Proving Temple's hypothesis for ¹Σg⁺, ³Σu⁺ and ¹Σu⁺ in two electrons on three charges 3/2 (line, R = 1 bohr)

Two electrons move in the continuum around fixed point charges: X(1), X(2) and X(3) lie on a line in that order, with spacing R, where R = 1. In atomic units Ĥ = h₁ + h₂ + 1/r₁₂, with h = −∇²/2 − (3/2)/r_X(1) − (3/2)/r_X(2) − (3/2)/r_X(3). Energies omit the Coulomb energy among the centres, 2·(9/4)/1 + (9/4)/2 = 5.625. The point group is D∞h, of whose rotations about the z axis only multiples of 45° are used to sort the states. In each of the sectors ¹Σg⁺ (totally symmetric), ³Σu⁺ (transforming like z) and ¹Σu⁺, the levels are E₀ ≤ E₁ ≤ …, with each multiplet counted once. How much repulsion must a bound on E₁ keep for Temple's inequality to bound E₀?

Bounds are rounded outwards (lower ones and ρ down, upper ones up). Gaps and widths come from the printed numbers, and the gaps are rounded up.

For a normalized ψ of K symmetrized correlated Gaussians, λ = ⟨Ĥ⟩ is an upper bound and r = (Ĥ − λ)ψ is the residual. If λ < ρ ≤ E₁, then (Ĥ − E₀)(Ĥ − ρ) ≥ 0, which gives Temple's E₀ ≥ λ − ‖r‖²/(ρ − λ). Even with half its kinetic energy, h is certified to stay above −5.5. So with T the electrons' kinetic energy and any s > 0, Ĥ + c ≥ (T + s)/2 for c = 11 + s/2. Dividing the product by Ĥ + c discounts the residual's short wavelengths, and gives the weighted bound E₀ ≥ λ − μ(ρ + c)/(ρ − λ) for a certified μ ≥ 2⟨r|(T + s)⁻¹|r⟩. Both norms are rounded up far enough to cover the rounding of λ.

The states of h below −0.49 are counted by the eigenvalues above 1 of its Birman–Schwinger kernel. Expanding that in 1518 Sturmians, with a bound on the rest, shows that eigenvalue number 31 is at most 0.958, so there are only 30: 6×σg + 4×σu + 4×πu + 2×πg + 2×δg + δu + φu. Gaussian orbitals |i⟩ approximate those, and 3×σg + πg + δg + 2×σu + 2×πu more, marked °, allow for correlation. Bounds on their residuals prove h ≥ Σ eᵢ|i⟩⟨i| − 0.49(1 − P), where P projects on all 43. These are the main ones used below, with their radius about the centre of charge, their mean inverse distance from each kind of centre (which shows where they sit) and their e:

orbital | √⟨r²⟩ | ⟨1/r_X(1)⟩ | ⟨1/r_X(2)⟩ | e
1σg | 0.907 | 1.08 | 1.71 | −4.055
1σu | 1.31 | 1.23 | 0.93 | −2.870
1πu | 1.68 | 0.64 | 0.77 | −1.849
2σg | 1.91 | 0.77 | 0.99 | −1.741
3σg | 2.3 | 0.62 | 0.55 | −1.351
1πg | 2.5 | 0.50 | 0.49 | −1.144
2σu | 3.1 | 0.47 | 0.43 | −1.136
4σg | 4.0 | 0.35 | 0.43 | −0.857
3σu | 3.9 | 0.32 | 0.31 | −0.667
4σu | 5.6 | 0.26 | 0.25 | −0.628
7σg° | 3.3 | 0.97 | 0.59 | −0.335
5σu° | 2.8 | 0.91 | 0.85 | −0.125

Without repulsion a configuration has its bare energy, the sum of its e. A state with an electron outside P is only known to lie above −4.055 − 0.49 = −4.545, a ceiling on every bound from these orbitals. Bazley's projection restores part of the repulsion: by Cauchy–Schwarz, 1/r₁₂ is at least the operator that is (Q r₁₂ Q)⁻¹ on a set Q of configurations and 0 elsewhere, so that replacement lowers every level. A bound is set either by an eigenvalue of the matrix inside Q or by something left outside. Q starts from the lowest two configurations. Each later step adds the lowest one outside if that holds the bound down, and otherwise the one that gains most at that step. The first few give a certificate: with their bare energies D on a diagonal and a rounded matrix M ≥ Q r₁₂ Q, completing squares in D + M⁻¹ − x leaves as many negative ones as there are eigenvalues below x. That is done with the exact M⁻¹ and shown rounded, without terms under 0.0005, and rounding M and x can leave it a little below the table's row for the same configurations. The conclusions use each table's last row, and not these short certificates. Each table also shows how far below λ the two bounds on E₀ fall with that ρ, rounded up.

¹Σg⁺ has 9·10/2 (σg⊗σg) + 6·7/2 (σu⊗σu) + 6·7/2 (πu⊗πu) + 3·4/2 (πg⊗πg) + 3·4/2 (δg⊗δg) + 1·2/2 (δu⊗δu) + 1·2/2 (φu⊗φu) = 101 configurations. With K = 256 (67 s), λ = −7.07425279, ‖r‖² = 0.0377, s = 2, c = 12 and μ = 6.30×10⁻⁷.

added to Q | its bare energy | ρ set by | ρ | ρ − λ | Temple gap | weighted gap
nothing |  | 1σg 2σg | −5.796 | 1.27825279 | 0.0295 | 0.00000306
(1σg)² | −4.055 − 4.055 = −8.110 | 1σg 2σg | −5.796 | 1.27825279 | 0.0295 | 0.00000306
1σg 2σg | −4.055 − 1.741 = −5.796 | (1σu)² | −5.740 | 1.33425279 | 0.0283 | 0.00000296
(1σu)² | −2.870 − 2.870 = −5.740 | 1σg 3σg | −5.406 | 1.66825279 | 0.0226 | 0.00000250
1σg 3σg | −4.055 − 1.351 = −5.406 | Q's matrix | −5.264 | 1.81025279 | 0.0209 | 0.00000235
1σu 2σu | −2.870 − 1.136 = −4.006 | Q's matrix | −5.252 | 1.82225279 | 0.0207 | 0.00000234
1σg 4σg | −4.055 − 0.857 = −4.912 | Q's matrix | −5.244 | 1.83025279 | 0.0206 | 0.00000233
all 101 |  | Q's matrix | −5.167 | 1.90725279 | 0.0198 | 0.00000226

Dropping the repulsion already gives ρ > λ. For the first three, with x = −5.264:

rows of M | rows of M⁻¹, to four decimals | diagonal of D + M⁻¹ − x
1.164  −0.339  0.275 | 0.9290  0.1434  −0.1193 | −1.9170
−0.339  1.864  −0.400 | 0.1434  0.5878  0.1178 | 0.0558
0.275  −0.400  1.661 | −0.1193  0.1178  0.6502 | 0.1742

The quadratic form is about −1.917(v₁ − 0.075v₂ + 0.062v₃)² + 0.182(v₃ + 0.600v₂)² + 0.0012v₂². Outside Q nothing is below 1σg 3σg at −5.406, so E₁ ≥ −5.406.

³Σu⁺ has 9·6 (σg⊗σu) + 6·3 (πu⊗πg) + 3·1 (δg⊗δu) = 75 configurations. With K = 256 (65 s), λ = −6.28316317, ‖r‖² = 0.0375, s = 2, c = 12 and μ = 6.56×10⁻⁷.

added to Q | its bare energy | ρ set by | ρ | ρ − λ | Temple gap | weighted gap
nothing |  | 1σg 2σu | −5.191 | 1.09216317 | 0.0344 | 0.00000409
1σg 1σu | −4.055 − 2.870 = −6.925 | 1σg 2σu | −5.191 | 1.09216317 | 0.0344 | 0.00000409
1σg 2σu | −4.055 − 1.136 = −5.191 | Q's matrix | −4.854 | 1.42916317 | 0.0263 | 0.00000329
1σg 5σu° | −4.055 − 0.125 = −4.180 | Q's matrix | −4.847 | 1.43616317 | 0.0262 | 0.00000327
1σg 4σu | −4.055 − 0.628 = −4.683 | Q's matrix | −4.838 | 1.44516317 | 0.0260 | 0.00000326
1σu 4σg | −2.870 − 0.857 = −3.727 | Q's matrix | −4.836 | 1.44716317 | 0.0260 | 0.00000325
1πu 1πg | −1.849 − 1.144 = −2.993 | Q's matrix | −4.835 | 1.44816317 | 0.0259 | 0.00000325
all 75 |  | Q's matrix | −4.828 | 1.45516317 | 0.0258 | 0.00000324

Dropping the repulsion already gives ρ > λ. For the first three, with x = −4.848:

rows of M | rows of M⁻¹, to four decimals | diagonal of D + M⁻¹ − x
1.738  −0.250  −0.160 | 0.5881  0.0562  0.0501 | −1.4889
−0.250  3.015  −0.446 | 0.0562  0.3465  0.0688 | 0.0035
−0.160  −0.446  2.378 | 0.0501  0.0688  0.4368 | 1.1048

The quadratic form is about −1.489(v₁ − 0.038v₂ − 0.034v₃)² + 1.106(v₃ + 0.064v₂)² + 0.0011v₂². Outside Q nothing is below 1σg 3σu at −4.722, so E₁ ≥ −4.848, against the table's −4.847.

¹Σu⁺ has 9·6 (σg⊗σu) + 6·3 (πu⊗πg) + 3·1 (δg⊗δu) = 75 configurations. With K = 256 (60 s), λ = −5.91592053, ‖r‖² = 0.0362, s = 2, c = 12 and μ = 1.23×10⁻⁶.

added to Q | its bare energy | ρ set by | ρ | ρ − λ | Temple gap | weighted gap
nothing |  | 1σg 2σu | −5.191 | 0.72492053 | 0.0500 | 0.00001156
1σg 1σu | −4.055 − 2.870 = −6.925 | 1σg 2σu | −5.191 | 0.72492053 | 0.0500 | 0.00001156
1σg 2σu | −4.055 − 1.136 = −5.191 | Q's matrix | −4.841 | 1.07492053 | 0.0337 | 0.00000820
1σg 5σu° | −4.055 − 0.125 = −4.180 | Q's matrix | −4.830 | 1.08592053 | 0.0334 | 0.00000813
1σg 4σu | −4.055 − 0.628 = −4.683 | Q's matrix | −4.819 | 1.09692053 | 0.0331 | 0.00000806
1σu 4σg | −2.870 − 0.857 = −3.727 | Q's matrix | −4.817 | 1.09892053 | 0.0330 | 0.00000804
1σu 7σg° | −2.870 − 0.335 = −3.205 | Q's matrix | −4.816 | 1.09992053 | 0.0330 | 0.00000804
all 75 |  | Q's matrix | −4.803 | 1.11292053 | 0.0326 | 0.00000796

Dropping the repulsion already gives ρ > λ. For the first three, with x = −4.831:

rows of M | rows of M⁻¹, to four decimals | diagonal of D + M⁻¹ − x
1.188  −0.321  −0.229 | 0.8934  0.1128  0.1098 | −1.2006
−0.321  2.998  −0.468 | 0.1128  0.3585  0.0826 | −0.0015
−0.229  −0.468  2.344 | 0.1098  0.0826  0.4538 | 1.1048

The quadratic form is about −1.201(v₁ − 0.094v₂ − 0.091v₃)² + 1.115(v₃ + 0.083v₂)² + 0.0014v₂². Outside Q nothing is below 1σg 3σu at −4.722, so E₁ ≥ −4.831, against the table's −4.830.

Below, E₀ is enclosed by λ and the smallest gap. Separate Ritz calculations bound E₁ from above. The width of E₀'s enclosure is given relative to the ionization energy (the ion's ground energy, from a separate trial function, less this level's upper bound: −4.053 + 7.074 = 3.021 for ¹Σg⁺, −4.053 + 6.283 = 2.230 for ³Σu⁺, −4.053 + 5.915 = 1.862 for ¹Σu⁺).

sector | leading configurations of E₀ → E₁ (uncertified) | E₀ | width | E₁ | E₁ − E₀
¹Σg⁺ | (1σg)² (96%) → 1σg 2σg (67%) | [−7.07425505, −7.07425279] | 0.000075% | [−5.167, −5.134] | [1.907, 1.941]
³Σu⁺ | 1σg 1σu (99%) → 1σg 2σu (94%) | [−6.28316641, −6.28316317] | 0.00015% | [−4.828, −4.819] | [1.455, 1.465]
¹Σu⁺ | 1σg 1σu (96%) → 1σg 2σu (88%) | [−5.91592849, −5.91592053] | 0.00043% | [−4.803, −4.784] | [1.112, 1.132]

The second Ritz value of ψ's Gaussians, −5.124 in ¹Σg⁺, −4.801 in ³Σu⁺ and −4.777 in ¹Σu⁺, is above E₁ and would be a false ρ. The lowest triplet is ³Σu⁺, as the same methods give ³Πu ≥ −5.320, ³Σg⁺ ≥ −5.245, ³Πg ≥ −4.774 and at least −4.687 in every other sector.